Quantum bond vibrations in an acyclic C₁₃H₁₅⁻ skeleton

In a Su–Schrieffer–Heeger model without Coulomb terms, 14 π electrons in all, each of spin ½, move on 13 carbon atoms, bonded along 1–2–3–4–5–6–7–8–9–10, 6–13, 7–12, 8–11. The one-electron matrix h has −t on each of the 12 bonds, and each t is the coordinate of its own untruncated oscillator, with the potential (t − 1)²/κ and the quantum ω. In units of an unstrained bond's hopping, κ = 0.8 and ω = 0.2. Enclose the ground energy E, counted from the free oscillators' zero-point energy.

Bounds are rounded outwards (lower ones down, upper ones up), and both terms of a bond's energy are rounded so as to lower it. The tables' gaps come from the printed numbers.

At t = 1, det(x + h) = x(x − 1)(x + 1)(x¹⁰ − 11x⁸ + 41x⁶ − 60x⁴ + 29x² − 4). The occupied Hückel levels are −2.203, −1.789, −1.490, −1.000, −0.703, −0.485, 0, which before rounding give −15.338. A Lewis structure that doubles 2–3, 4–5, 6–13, 7–12, 8–11, 9–10, at t = 1.8, gives E ≤ −6·2.8 = −16.8.

At any geometry the electrons' energy is at least −tr|X| + μ, with X = h − μ, and tr|X| ≤ tr(A + XA⁻¹X)/2 for every matrix A > 0. That is quadratic in the t's, so H lies above a set of softened harmonic oscillators. For μ = 0 and a diagonal A, each atom adds −A/2. A bond gains −ct², with c the mean of 1/A on its two atoms, and its ground energy is −c/(1 − κc) + (ω/2)(√(1 − κc) − 1).
A = 2.2, as in McClelland's bound, gives E ≥ −13·1.1 − 12(0.7143 + 0.0203) = −23.1152. Better, take A = 1.7 on the five atoms with one bond, 2.2 on the five atoms with two bonds and 2.7 on the three atoms with three bonds:
two bonds of type 1–2: c = 195/374, 1 − κc = 109/187, energy −0.8945 − 0.0237
three bonds of type 1–3: c = 220/459, 1 − κc = 283/459, energy −0.7774 − 0.0215
three bonds of type 2–2: c = 5/11, 1 − κc = 7/11, energy −0.7143 − 0.0203
two bonds of type 2–3: c = 245/594, 1 − κc = 199/297, energy −0.6156 − 0.0182
two bonds of type 3–3: c = 10/27, 1 − κc = 19/27, energy −0.5264 − 0.0162
So E ≥ −(5·1.7 + 5·2.2 + 3·2.7)/2 − 2·0.9182 − 3·0.7989 − 3·0.7346 − 2·0.6338 − 2·0.5426 = −22.5897.

From above, relaxing the bonds to t = 1 + κp, with p the bond order, moves the levels to −3.14, −2.69, −2.29, −1.68, −1.27, −0.98, 0, at an elastic cost of 4.425. From the unrounded levels, that determinant gives E ≤ −19.681, and mixing in states with one phonon and one electron–hole pair gives E ≤ −19.756 (20 ms). The unrounded levels' HOMO–LUMO gap goes from 0.485 to 0.984. The tables give upper minus lower bound relative to the upper bound's gain over Hückel, here 4.418. The choice A = |X|, with μ at the Fermi level, makes the inequality exact at one geometry. At the relaxed one its diagonal is 1.54, 2.12, 1.84, 2.05, 1.82, 2.36, 2.31, 2.32, 2.07, 1.66, 1.53, 1.55, 1.45. The first two rows are worked above, and each later bound is a separate certificate with a full matrix A.
A | E ≥ | gap
a number | −23.1152 | 76%
by number of bonds | −22.5897 | 64%
|X| with every t ≈ 1.51 | no bound: the oscillators are unstable | undefined
|X| at the relaxed geometry | −20.128 | 8.4%
optimized (20 ms) | −20.099 | 7.8%

At the relaxed geometry the comparison potential touches the true one and is convex, so for classical nuclei that geometry is the global minimum (to 10⁻⁶ in energy). The optimized A leaves frequencies of 0.47, 0.51, 0.55, 0.57, 0.61, 0.66, 0.71, 0.75, 0.77, 0.79, 0.81, 0.83 times ω. Against the determinant it loses 0.418, 5.1% of that in the potential's minimum and 94.9% in zero-point energy, while the phonon admixture gains 0.075. Uncertified:
bonds | Hückel p | relaxed t | mean t in the lower bound
1–2 | 0.81 | 1.68 | 1.67
2–3 | 0.55 | 1.39 | 1.39
3–4 | 0.65 | 1.53 | 1.51
4–5 | 0.67 | 1.54 | 1.53
5–6 | 0.51 | 1.37 | 1.37
6–7 | 0.37 | 1.24 | 1.25
6–13 | 0.75 | 1.65 | 1.63
7–8 | 0.38 | 1.25 | 1.26
7–12 | 0.84 | 1.72 | 1.69
8–9 | 0.41 | 1.26 | 1.27
8–11 | 0.82 | 1.71 | 1.68
9–10 | 0.91 | 1.76 | 1.74

one change | range of relaxed t | E ≥, relaxed A | E ≥, optimized A | E ≤ | gap
ω = 0.03 | as above | −19.749 | −19.748 | −19.693 | 1.3%
ω = 0.3 | as above | −20.350 | −20.293 | −19.788 | 11%
ω = 0.5 | as above | −20.796 | −20.662 | −19.846 | 18%
ω = 1 | as above | −21.910 | −21.511 | −19.962 | 33%
κ = 0.1 | 1.04 to 1.09 | −15.942 | −15.941 | −15.884 | 10%
κ = 0.2 | 1.07 to 1.18 | −16.544 | −16.540 | −16.432 | 9.9%
κ = 0.3 | 1.10 to 1.28 | −17.143 | −17.137 | −16.982 | 9.4%
κ = 1.2 | 1.33 to 2.15 | unstable | −22.469 | −22.003 | 7.0%
κ = 1.5 | 1.38 to 2.44 | unstable | −24.255 | −23.703 | 6.6%